Envelope bounds from Coulomb and oscillator tangents

(a) A particle in four dimensions has H = −∇² + V with V = √r − 1/(2r) (ħ²/2m = 1). E(n, ℓ) is the level with n radial nodes and angular momentum ℓ. Enclose E(1, 0), E(1, 2) and E(2, 1).
(b) As in (a), with V = √r − 4/r.

Bounds are rounded outwards (lower ones down, upper ones up). Percentage gaps come from the rounded numbers as printed.

(a) Here V′ = 1/(2√r) + 1/(2r²), and
  (r²V′)′ = 3√r/4 ≥ 0
  (V′/r)′ = −3/(2r⁴) − 3/(4r^(5/2)) ≤ 0
So V is convex in −1/r and concave in r². It lies above each tangent A − Z/r, with levels A − Z²/(2n + 2ℓ + 3)², and below each tangent B + ω²r², with levels B + ω(4n + 2ℓ + 4).

E(1, 0). The best Coulomb contact solves r³V′ = 25/2, near r = 3.42. At r = 49/16, Z = r²V′ = 407/128 and A = V + rV′ = 21/8, so E ≥ 21/8 − (407/640)² > 2.22. For the oscillator r³V′ = 32 near 5.11. At r = 49/9, ω² = V′/(2r) = 4995/235298 and B = V − rV′/2 = 79/49, so E ≤ 79/49 + 8√(4995/235298) < 2.78.

E(1, 2). The best Coulomb contact solves r³V′ = 81/2, near r = 5.63. At r = 49/9, Z = r²V′ = 185/27 and A = V + rV′ = 7/2, so E ≥ 7/2 − (185/243)² > 2.92. For the oscillator r³V′ = 72 near 7.15. At r = 64/9, ω² = V′/(2r) = 14553/1048576 and B = V − rV′/2 = 485/256, so E ≤ 485/256 + 12√(14553/1048576) < 3.31.

E(2, 1). The best Coulomb contact solves r³V′ = 81/2, near r = 5.63. At r = 49/9, Z = r²V′ = 185/27 and A = V + rV′ = 7/2, so E ≥ 7/2 − (185/243)² > 2.92. For the oscillator r³V′ = 98 near 8.12. At r = 9, ω² = V′/(2r) = 7/729 and B = V − rV′/2 = 13/6, so E ≤ 13/6 + 14√(7/729) = 13/6 + 14√7/27 < 3.54.

The bounds, and their gap as a share of the state's kinetic energy, are
level | lower | upper | numerical (uncertified) | kinetic energy (uncertified) | gap
E(1, 0) | 2.22 | 2.78 | 2.559 | 0.604 | 93%
E(1, 2) | 2.92 | 3.31 | 3.153 | 0.685 | 57%
E(2, 1) | 2.92 | 3.54 | 3.305 | 0.717 | 86%

(b) Here V′ = 1/(2√r) + 4/r², and
  (r²V′)′ = 3√r/4 ≥ 0
  (V′/r)′ = −12/r⁴ − 3/(4r^(5/2)) ≤ 0
So V is convex in −1/r and concave in r².

E(1, 0). The best Coulomb contact solves r³V′ = 25/2, near r = 2.21. At r = 9/4, Z = r²V′ = 91/16 and A = V + rV′ = 9/4, so E ≥ 9/4 − (91/80)² = 6119/6400 > 0.95. For the oscillator r³V′ = 32 near 4.00. At r = 4, ω² = V′/(2r) = 1/16 and B = V − rV′/2 = 0, so E ≤ 8√(1/16) = 2.

E(1, 2). The best Coulomb contact solves r³V′ = 81/2, near r = 4.56. At r = 121/25, Z = r²V′ = 2331/250 and A = V + rV′ = 33/10, so E ≥ 33/10 − (259/250)² > 2.22. For the oscillator r³V′ = 72 near 6.17. At r = 25/4, ω² = V′/(2r) = 378/15625 and B = V − rV′/2 = 183/200, so E ≤ 183/200 + 12√(378/15625) < 2.79.

E(2, 1). The best Coulomb contact solves r³V′ = 81/2, near r = 4.56. At r = 81/16, Z = r²V′ = 1241/128 and A = V + rV′ = 27/8, so E ≥ 27/8 − (1241/1152)² > 2.21. For the oscillator r³V′ = 98 near 7.19. At r = 25/4, ω² = V′/(2r) = 378/15625 and B = V − rV′/2 = 183/200, so E ≤ 183/200 + 14√(378/15625) < 3.10.

The bounds, and their gap as a share of the state's kinetic energy, are
level | lower | upper | numerical (uncertified) | kinetic energy (uncertified) | gap
E(1, 0) | 0.95 | 2.00 | 1.215 | 1.37 | 77%
E(1, 2) | 2.22 | 2.79 | 2.451 | 1.03 | 55%
E(2, 1) | 2.21 | 3.10 | 2.582 | 1.07 | 83%